Partition function of an Ising ferromagnet on a preferential-attachment graph

Spins σ = ±1 on sites a to k have H = −ΣJσσ′ over 18 bonds.
J = 1: ad, ag, ah, ak, bc, bg, cf, cj, de, gh, gj, hi
J = 2: be, ci, df
J = 3: ac, cd, ck
Bound ln Z at kT = 3.

Bounds are rounded outwards (lower ones down, upper ones up), and the gaps between them come from the printed numbers.

As a trial state, keep only the tree ac, ag, ah, bc, be, cd, ci, ck, df, gj. Correlations multiply along it, with t₁ = tanh(1/3) = 0.3215, t₂ = tanh(2/3) = 0.5828 and t₃ = tanh(1) = 0.7616, so the other bonds' J⟨σσ⟩ are: ad via c, t₃²; ak via c, t₃²; bg via ca, t₁²t₃; cf via d, t₂t₃; cj via ag, t₁²t₃; de via cb, t₁t₂t₃; gh via a, t₁²; hi via ac, t₁t₂t₃. Gibbs–Bogoliubov adds (t₁² + t₂t₃ + 2t₃² + 2t₁²t₃ + 2t₁t₂t₃)/T to 11 ln 2 + 3 ln cosh(1) + 4 ln cosh(1/3) + 3 ln cosh(2/3), so ln Z ≥ 10.483. Retuning the tree's correlations gives 10.850, with ag moving most, to 0.73.

If a random tree contains each bond with probability ρ, then H is the mean of tree models with couplings J/ρ, and convexity bounds ln Z from above. With the two trees
ac, ad, ak, bc, be, bg, ci, df, gh, gj
ac, ag, ah, be, cd, cf, cj, ck, de, hi
equally likely, ln Z ≤ 11 ln 2 + ln cosh(1) + 7 ln cosh(2/3) + ln cosh(2) + ln cosh(4/3) ≤ 11.544. Weighting all spanning trees by Π|J| makes ρ = |J| times the effective resistance: it runs from about 0.31 on ad to about 0.78 on be. The unrounded values give 11.480.

Any n sites can hold Σρ ≤ n − 1, and within that limit the best ρ evens out |J|/ρ. Taking the densest part each time, and then contracting it, gives the bonds among a, c, d, k, with Σ|J| = 11 for three tree bonds; then cf, df, with Σ|J| = 3 for one tree bond; then ag, ah, bc, be, bg, ci, de, gh, hi, with Σ|J| = 11 for five tree bonds; then cj, gj, with Σ|J| = 2 for one tree bond. So ln Z ≤ 11 ln 2 + 3 ln cosh(11/9) + ln cosh(1) + 5 ln cosh(11/15) + ln cosh(2/3) ≤ 11.342, whatever the signs.

Splitting Z by the relative signs of some spins merges them into one, which feels the sum of their fields. Each line bounds one branch's ln Z with its own best ρ, after any constant ΣJσσ′/T among the merged spins.
c = g: field 4a + 2b + 3d + f + h + 2i + 2j + 3k; 10 ln 2 + 3 ln cosh(4/3) + ln cosh(1) + 4 ln cosh(5/6) + ln cosh(2/3) ≤ 10.948
c = −g: field 2a + 3d + f − h + 2i + 3k; 10 ln 2 + 3 ln cosh(10/9) + ln cosh(1) + 2 ln cosh(5/6) + ln cosh(2/3) + ln cosh(1/3) ≤ 9.817
c = g = h: field 5a + 2b + 3d + f + 3i + 2j + 3k; 1/3 + 9 ln 2 + ln cosh(5/3) + 2 ln cosh(4/3) + 2 ln cosh(1) + 2 ln cosh(5/6) + ln cosh(2/3) ≤ 10.697
c = g = −h: field 3a + 2b + 3d + f + i + 2j + 3k; −1/3 + 9 ln 2 + 3 ln cosh(11/9) + ln cosh(1) + 2 ln cosh(5/6) + ln cosh(2/3) + ln cosh(1/3) ≤ 9.065
c = −g = h: field 3a + 3d + f + 3i + 3k; −1/3 + 9 ln 2 + 3 ln cosh(11/9) + 2 ln cosh(1) + ln cosh(2/3) + ln cosh(1/3) ≤ 8.872
c = −g = −h: field a + 3d + f + i + 3k; 1/3 + 9 ln 2 + 4 ln cosh(1) + ln cosh(2/3) + 2 ln cosh(1/3) ≤ 8.624
The table sums Z over these branches and those of further splits, giving each its own retuned tree for the lower bound. The spins are picked greedily for the upper bound, in an untimed search. Gaps are relative to ln Z − 11 ln 2, which by enumeration is 3.355.
spins merged | ln Z ≥ | ln Z ≤ | gap | time
cg | 10.936 | 11.228 | 8.7% | 0.1 s
cgh | 10.955 | 11.091 | 4.1% | 0.2 s
cghe | 10.971 | 11.034 | 1.9% | 0.3 s
cghed | 10.978 | 10.996 | 0.54% | 0.3 s
cgheda | 10.980 | 10.981 | 0.030% | 0.08 s

Of four rings of 3 bonds, none is frustrated; of seven rings of 4 bonds, none is frustrated. Enumeration gives the levels −27 (×2), −23 (×2), −21 (×10), −19 (×10), … and ln Z = 10.980. Bethe's choice ρ = 1 gives 10.203, which the bounds already show to be too low. At other temperatures, without branching, ln Z is bounded as follows.
T | tree ≥ | exact | reweighted ≤
12 | 7.78 | 7.82 | 7.90
6 | 8.35 | 8.44 | 8.66
3/2 | 18.86 | 18.88 | 19.07
3/4 | 36.69 | 36.70 | 36.72